Consistent marginals for the spin-½ Heisenberg period-three chain with a field along z

Each cell n ∈ ℤ has spins aₙ, bₙ and cₙ of length ½ (ħ = 1), and

H = Σₙ [aₙ·bₙ + 0.5 bₙ·cₙ − cₙ·aₙ₊₁ − 0.25 (aᶻₙ + bᶻₙ + cᶻₙ)].

Bound the ground-state energy per cell, e, by requiring a cluster's density matrix to look translation invariant.

Gaps and percentages come from the printed, rounded numbers, unless stated otherwise.

On the consecutive sites c₁, a₂, b₂, c₂, a₃, b₃, c₃ (written c₁…c₃), sharing each term equally among its copies gives

K = (1/2) (a₂·b₂ + a₃·b₃) + (1/4) (b₂·c₂ + b₃·c₃) − (1/2) (c₁·a₂ + c₂·a₃) − (1/8) (aᶻ₂ + aᶻ₃ + bᶻ₂ + bᶻ₃) − (1/12) (cᶻ₁ + cᶻ₂ + cᶻ₃),

whose translates add up to H. The lowest sectors of K begin at −0.918 for total Sᶻ = −½ (35 states), −1.005 for ½ (35) and −1.09212 for 3/2 (21). So e ≥ −1.09212 (bounds are verified and rounded outwards). Averaged over translations, the true state has the same reduced density matrix (marginal) on c₁…c₂ and c₂…c₃, and minimizing ⟨K⟩ under that condition raises the bound to −1.08023. To see what matters, each row below requires one more operator to have the same mean on all its copies in the cluster. Each was picked for its gain and simplicity, from up to 13 tried at that step.

operator | copies' means in the previous optimal density matrix | e ≥ | part of the full gain so far | lost if only this row is dropped (from unrounded values)
cᶻₙaᶻₙ₊₁bᶻₙ₊₁ | −0.112, −0.095 | −1.08562 | 55% | 3%
aᶻₙbᶻₙcᶻₙ | −0.113, −0.120 | −1.08316 | 75% | under 0.1%
cᶻₙ | 0.445, 0.424, 0.435 | −1.08230 | 83% | 12%
bₙ·cₙ | −0.303, −0.314 | −1.08219 | 84% | 4%
cₙ·aₙ₊₁ | 0.198, 0.187 | −1.08131 | 91% | 6%
aˣₙbˣₙ + aʸₙbʸₙ | −0.392, −0.399 | −1.08098 | 94% | under 0.1%
cᶻₙbˣₙ₊₁cˣₙ₊₁ + cᶻₙbʸₙ₊₁cʸₙ₊₁ | −0.081, −0.083 | −1.08080 | 95% | 2%

The multipliers of these conditions add terms that cancel between translates. Rounded, they give the certificate

K′ = 0.5 a₂·b₂ + 0.5 a₃·b₃ + 0.38 b₂·c₂ + 0.12 b₃·c₃ − 0.26 c₁·a₂ − 0.74 c₂·a₃ − 0.125 aᶻ₂ − 0.125 aᶻ₃ − 0.125 bᶻ₂ − 0.125 bᶻ₃ + 0.2 cᶻ₁ − 0.47 cᶻ₂ + 0.02 cᶻ₃ + 0.62 cᶻ₁aᶻ₂bᶻ₂ − 0.62 cᶻ₂aᶻ₃bᶻ₃ − 0.02 aᶻ₂bᶻ₂cᶻ₂ + 0.02 aᶻ₃bᶻ₃cᶻ₃ + 0.02 (aˣ₂bˣ₂ + aʸ₂bʸ₂) − 0.02 (aˣ₃bˣ₃ + aʸ₃bʸ₃) + 0.16 (cᶻ₁bˣ₂cˣ₂ + cᶻ₁bʸ₂cʸ₂) − 0.16 (cᶻ₂bˣ₃cˣ₃ + cᶻ₂bʸ₃cʸ₃).

The lowest sectors of K′ begin at −1.060 for total Sᶻ = −½, −1.074 for ½ and −1.0814401 for 3/2. So e ≥ −1.08145. The last row's −1.08080 uses the multipliers before rounding, and the full −1.08023 uses all the conditions, in separate certificates.

Matrix-product states of bond dimension χ give e ≤ −1.0738 (χ = 2), −1.079653 (χ = 4) and −1.079675 (χ = 8 to 32). The best product state found has −0.750000, so the correlation energy is about 0.329675. The table's three lower bounds impose no condition, equal means for the terms of H, and equal marginals. The gap from the third to −1.079675 is given relative to the correlation energy.

best cluster tried of each length | states | no condition | terms of H | marginals | gap | time
c₁…c₂ | 16 | −1.104 | −1.096 | −1.096 | 5.0% | 0.04 s
c₁…a₃ | 32 | −1.156 | −1.0841 | −1.0840 | 1.3% | 0.05 s
b₁…a₃ | 64 | −1.232 | −1.0841 | −1.08316 | 1.1% | 0.08 s
c₁…c₃ | 128 | −1.09212 | −1.0810 | −1.08023 | 0.17% | 0.2 s
b₁…c₃ | 256 | −1.120 | −1.08096 | −1.08000 | 0.099% | 0.3 s
a₁…c₃ | 512 | −1.100 | −1.08091 | −1.07997 | 0.089% | 0.9 s
c₁…c₄ | 1024 | −1.0882 | −1.08015 | −1.079718 | 0.013% | 6 s

Hence −1.079718 ≤ e ≤ −1.079675. The lower bound comes from the marginals on c₁…c₄, by a separate certificate that is not printed. On c₁…c₄, operators outside H close 91% of the gap left at −1.08015.

uncertified mean (a selection) | optimum on 7 spins | on 10 | trial state
aₙ·bₙ | −0.614 | −0.615 | −0.615
bₙ·cₙ | −0.302 | −0.301 | −0.300
cₙ·aₙ₊₁ | 0.190 | 0.190 | 0.190
aᶻₙ | 0.274 | 0.275 | 0.275
bᶻₙ | −0.211 | −0.212 | −0.213
cᶻₙ | 0.436 | 0.437 | 0.438
cᶻₙaᶻₙ₊₁bᶻₙ₊₁ | −0.103 | −0.103 | −0.103
aᶻₙbᶻₙcᶻₙ | −0.115 | −0.115 | −0.115

The optimum has entropy 0.36 bits on c₁…c₃ but 0.44 on c₁…c₂, a drop that no translation-invariant state can have. On c₁…c₄ the drop is 0.067 bits.

With coefficient g on O = aᶻₙ + bᶻₙ + cᶻₙ, equal marginals within a₁…c₃ and freshly optimized trial states with χ ≤ 16 give:

g | e ≥ | e ≤ | product state | gap | ⟨O⟩ at the optimum | in the trial state
−0.125 | −1.01747 | −1.01717 | −0.68750 | 0.091% | 0.500 | 0.500
−0.25 | −1.07997 | −1.079675 | −0.750000 | 0.089% | 0.500 | 0.500
−0.375 | −1.14247 | −1.14217 | −0.81255 | 0.091% | 0.500 | 0.500
−0.5 | −1.20497 | −1.20467 | −0.88705 | 0.094% | 0.500 | 0.500
−0.75 | −1.32997 | −1.32967 | −1.09796 | 0.13% | 0.500 | 0.500